A one-dimensional mixture of three Bose gases with contact repulsion

Spinless particles fill an infinite line, with ħ = 1, total density 1 and pair potentials λc δ(x − x′). We bound the ground-state energy per particle, E, at λ = 0.05, 0.2, 1 and 10.

Species | Density | Mass | c with A | c with B | c with C
A (boson) | 0.5 | 1 | 4 | 2 | 2
B (boson) | 0.2 | 5 | 2 | 6 | 2
C (boson) | 0.3 | 4 | 2 | 2 | 5

Bounds on E and e(γ) are rounded outwards (lower ones down, upper ones up). Gaps come from the printed numbers.

A Lieb–Liniger gas of density n, inverse mass μ and coupling g has the energy density μn³e(γ)/2, with γ = g/(μn). Here e rises from γ at weak coupling to π²/3, and is enclosed from its integral equation, at the unrounded γ. The lowest state of any symmetry is bosonic, so this is a lower bound for any set of species that share μ and g. Split H into such pieces, where the μ's of those that hold a species add to at most its 1/mass, and the g's of those that hold a pair to at most its λc. The pieces' energies add to a lower bound.

λ | Piece | n | μ | g | γ | e(γ) ≥ | Energy
0.05 | ABC | 1 | 0.187 | 0.1 | 0.535 | 0.3871 | 0.03619
0.05 | A | 0.5 | 0.813 | 0.1 | 0.246 | 0.1981 | 0.01007
0.05 | B | 0.2 | 0.013 | 0.2 | 76.9 | 3.125 | 0.00016
0.05 | C | 0.3 | 0.063 | 0.15 | 7.94 | 2.140 | 0.00182
So E ≥ 0.0482.
0.2 | ABC | 1 | 0.2 | 0.4 | 2.00 | 1.050 | 0.1050
0.2 | A | 0.5 | 0.8 | 0.4 | 1.00 | 0.6391 | 0.0320
0.2 | C | 0.3 | 0.05 | 0.6 | 40.0 | 2.984 | 0.0020
So E ≥ 0.139. Unused coupling: BB 0.8.
1 | ABC | 1 | 0.2 | 1.76 | 8.80 | 2.218 | 0.2218
1 | AC | 0.8 | 0.05 | 0.24 | 6.00 | 1.918 | 0.0246
1 | A | 0.5 | 0.75 | 2 | 5.33 | 1.822 | 0.0854
So E ≥ 0.331. Unused coupling: AB 0.24, BB 4.24, BC 0.24, CC 3.
10 | ABC | 1 | 0.2 | 17.3 | 86.5 | 3.142 | 0.3142
10 | AC | 0.8 | 0.05 | 2.68 | 67.0 | 3.102 | 0.0397
10 | A | 0.5 | 0.75 | 20.02 | 53.4 | 3.056 | 0.1433
So E ≥ 0.497. Unused coupling: AB 2.7, AC 0.02, BB 42.7, BC 2.7, CC 30.02.

From above, a group of species shares one Lieb–Liniger wavefunction, with μ averaged over its particles and g over its pairs. Groups that overlap are independent, and add the mean field λc n n′ for each two of their species. Separate domains divide the line; n is then the density inside one, and its energy is weighted by its share.

λ | Group | Domain (share) | n | μ | g | γ | e(γ) ≤ | Energy
0.05 | A | 1 (1) | 0.5 | 1 | 0.2 | 0.400 | 0.3030 | 0.01894
0.05 | B | 1 (1) | 0.2 | 0.2 | 0.3 | 7.50 | 2.097 | 0.00168
0.05 | C | 1 (1) | 0.3 | 0.25 | 0.25 | 3.33 | 1.436 | 0.00485
Mean field adds 0.03100, so E ≤ 0.0565.
0.2 | A | 1 (1) | 0.5 | 1 | 0.8 | 1.60 | 0.9024 | 0.0564
0.2 | BC | 1 (1) | 0.5 | 0.23 | 0.744 | 6.47 | 1.980 | 0.0285
Mean field adds 0.1000, so E ≤ 0.185.
1 | A | 1 (0.58) | 25/29 | 1 | 4 | 4.64 | 1.7071 | 0.3172
1 | BC | 2 (0.42) | 25/21 | 0.23 | 3.72 | 13.6 | 2.5131 | 0.2048
So E ≤ 0.522.
10 | A | 1 (0.61) | 50/61 | 1 | 40 | 48.8 | 3.037 | 0.5101
10 | BC | 2 (0.39) | 50/39 | 0.23 | 37.2 | 126 | 3.189 | 0.3014
So E ≤ 0.812.

Method | λ = 0.05 | λ = 0.2 | λ = 1 | λ = 10
E ≥, pieces of one species (0.02 s per λ) | 0.0254 | 0.067 | 0.147 | 0.209
E ≥, pieces of up to two species (0.05 s) | 0.0434 | 0.115 | 0.270 | 0.411
E ≥, pieces of up to three species (0.08 s) | 0.0482 | 0.139 | 0.331 | 0.497
E ≤, all independent | 0.0565 | 0.192 | 0.768 | 6.410
E ≤, one group | 0.0593 | 0.190 | 0.532 | 0.932
E ≤, all apart | 0.0823 | 0.232 | 0.537 | 0.813
E ≤, best grouping | 0.0565 | 0.185 | 0.522 | 0.812
best gap/upper bound | 15% | 25% | 37% | 39%